Bounds on ground-state correlations in the spinless t–V model on the stub chain at n = 4/9

Spinless fermions move on an infinite one-dimensional lattice with sites A, B and C in each cell. Each cell's bonds, with the far end's cell offset in brackets, are of two types:
  α (backbone): A–B, B–A(1), with t = 1
  β (stubs): A–C, with t = 2
Coordination numbers are 3 for A, 2 for B, and 1 for C.

  H = Σ_bonds [−t T_ij + V n_i n_j],

with T_ij = c†_i c_j + h.c. and n_i = c†_i c_i. Here V = 6. There are n = 4/9 fermions per site, or 4/3 per cell, and e is the ground-state energy per site. What can be proved about ⟨n(A0) n(B0)⟩ and ⟨T(A0,C0)⟩ and about other local means, in any ground state averaged over the translations and point symmetries of H? Sites are named by position, so B1 is site B of cell 1.

Bounds and proved ranges are rounded outwards (lower ends down, upper ends up), and a tiny safety margin can shift even round values. Percentages and ratios come from the printed numbers.

The state's expectation values (moments) have the given density, and obey four more kinds of constraint. Minimizing and maximizing a mean over all symmetric moments that do so is a semidefinite program, whose dual certifies the range.

Positivity: ⟨O†O⟩ ≥ 0 for every O on one bond, and for all linear combinations of the following. Operators are taken from windows: those of radius 0 to 8, counted in bonds, around the sites A0 B0 C0 A1 B1 C1 hold 6, 8, 11, 14, …, 26 and 29 sites. The largest supplies c_i. That of radius 6 supplies n_i; c†_i c_j; c_i c_j; ñ_i c_j. Here a pair i, j is a bond; ñ_i = n_i − ½. Adjoints are included. These involve 551 moments and give e ≥ −0.5698.

Energy: a ground state lies below every trial state. Uncorrelated sites, filled at random, have energy 32/27. A Hartree–Fock state in a tripled cell (densities that differ by up to 0.89 on equivalent sites) gives e ≤ −0.4357. A matrix-product state of bond dimension 16 gives e ≤ −0.4966. Large domains of trial states with densities 1/3 and 2/3 give e ≤ −0.5513. So the moments' energy is held below −0.5513.

Stationarity: ⟨[H, O]⟩ = 0 for every number-conserving O. A search among O of low degree gave 25 independent equations with no new moments, raising the bound to −0.5675. Examples follow.
O = c†_i c_j − h.c., with i = C0, j = A0, gives after merging equivalent terms
  −4⟨n(A0)⟩ + 4⟨n(C0)⟩ + 2⟨T(B0,C0)⟩ − 12⟨n(B0) T(A0,C0)⟩ = 0.
From the best trial state's unrounded means these terms are about −1.35, 2.51, 0.26 and −1.42, which cancel to two decimals. Without stationarity, the moments found at the lowest and highest ⟨n(A0) n(B0)⟩ make it 0.84 and −1.01.
O = c†_i c_j − h.c., with i = B1, j = A1, gives after merging equivalent terms
  −2⟨n(A1)⟩ + 2⟨n(B1)⟩ + 2⟨T(B1,C1)⟩ − ⟨T(A1,A2)⟩ + ⟨T(B0,B1)⟩ − 6⟨n(C1) T(A1,B1)⟩ + 6⟨n(A1) T(B1,A2)⟩ − 6⟨n(B0) T(A1,B1)⟩ = 0.
From the best trial state's unrounded means these terms are about −0.68, 0.74, 0.26, −0.01, 0.03, −0.33, 0.32 and −0.33, which cancel to two decimals. Without stationarity, the moments found at the lowest and highest ⟨n(A0) n(B0)⟩ make it 0.14 and 0.32.

Stability: the state is a ground state of H − μN for some chemical potential μ, so ⟨O†[H − μN, O]⟩ ≥ 0. This is imposed for linear combinations of one-site operators from the window of radius 6. Since μ is unknown, they have to conserve N. For Hermitian O it is the sum rule ⟨[O, [H, O]]⟩ ≥ 0:
  O = n(A0) gives 2⟨T(A0,B0)⟩ + 2⟨T(A0,C0)⟩ ≥ 0.

The table has the proved ranges as constraints are added, and then as some are weakened again.
constraints | ⟨n(A0) n(B0)⟩ | ⟨T(A0,C0)⟩ | seconds
single bonds and energy | 0.0000 to 0.1304 | −0.174 to 1.000 | <0.1
positivity and energy | 0.0018 to 0.0279 | 0.580 to 0.792 | 2
+ stationarity | 0.0040 to 0.0210 | 0.609 to 0.767 | 2
+ stability | 0.0040 to 0.0210 | 0.609 to 0.767 | 2
all four, with the mean-field ceiling −0.4357 | 0.0002 to 0.0579 | 0.353 to 0.809 | 2
no energy ceiling | 0.0000 to 0.5713 | −0.001 to 0.861 | 1
no energy ceiling and no stability | 0.0000 to 0.6479 | −0.873 to 0.861 | 2
For ⟨n(A0) n(B0)⟩, stationarity narrows the range by 35%. With no ceiling it is 34 times as wide, and there stability cuts 12% of the range. For ⟨T(A0,C0)⟩, stationarity narrows the range by 25%. With no ceiling it is 5.5 times as wide, and there stability cuts 50% of the range.

With all constraints, the proved ranges are these, beside uncertified values.
mean | bonds apart | proved range | best trial state | mean field
⟨n(A0)⟩ | 0 | 0.287 to 0.402 | 0.338 | 0.235
⟨n(C0)⟩ | 0 | 0.561 to 0.700 | 0.627 | 0.735
⟨n(B0)⟩ | 0 | 0.324 to 0.422 | 0.368 | 0.363
⟨T(A0,C0)⟩ | 1 | 0.609 to 0.767 | 0.722 | 0.644
⟨T(A0,B0)⟩ | 1 | 0.149 to 0.317 | 0.205 | 0.226
⟨T(B0,B1)⟩ | 2 | −0.374 to 0.444 | 0.030 | 0.090
⟨T(B0,C0)⟩ | 2 | −0.081 to 0.227 | 0.132 | 0.113
⟨T(A0,A1)⟩ | 2 | −0.035 to 0.070 | 0.014 | 0.024
⟨n(A0) n(B0)⟩ | 1 | 0.0040 to 0.0210 | 0.0145 | 0.0289
⟨n(A0) n(C0)⟩ | 1 | 0.000 to 0.025 | 0.005 | 0.014
⟨n(B0) n(B1)⟩ | 2 | 0.226 to 0.374 | 0.327 | 0.042
⟨n(A0) n(A1)⟩ | 2 | 0.082 to 0.269 | 0.162 | 0.037
⟨n(B0) n(C0)⟩ | 2 | 0.308 to 0.366 | 0.336 | 0.311

The ranges prove, for instance, ⟨n(C0)⟩ > ⟨n(A0)⟩, ⟨n(C0)⟩ > ⟨n(B0)⟩, ⟨T(A0,C0)⟩ > ⟨T(A0,B0)⟩ and ⟨n(B0) n(C0)⟩ > ⟨n(A0) n(A1)⟩. They exclude the mean-field value of ⟨n(A0)⟩, ⟨n(C0)⟩, ⟨n(A0) n(B0)⟩, ⟨n(B0) n(B1)⟩ and ⟨n(A0) n(A1)⟩. The energy itself is known to 0.93% of the 1.7365 gained over the uncorrelated sites: −0.5675 ≤ e ≤ −0.5513.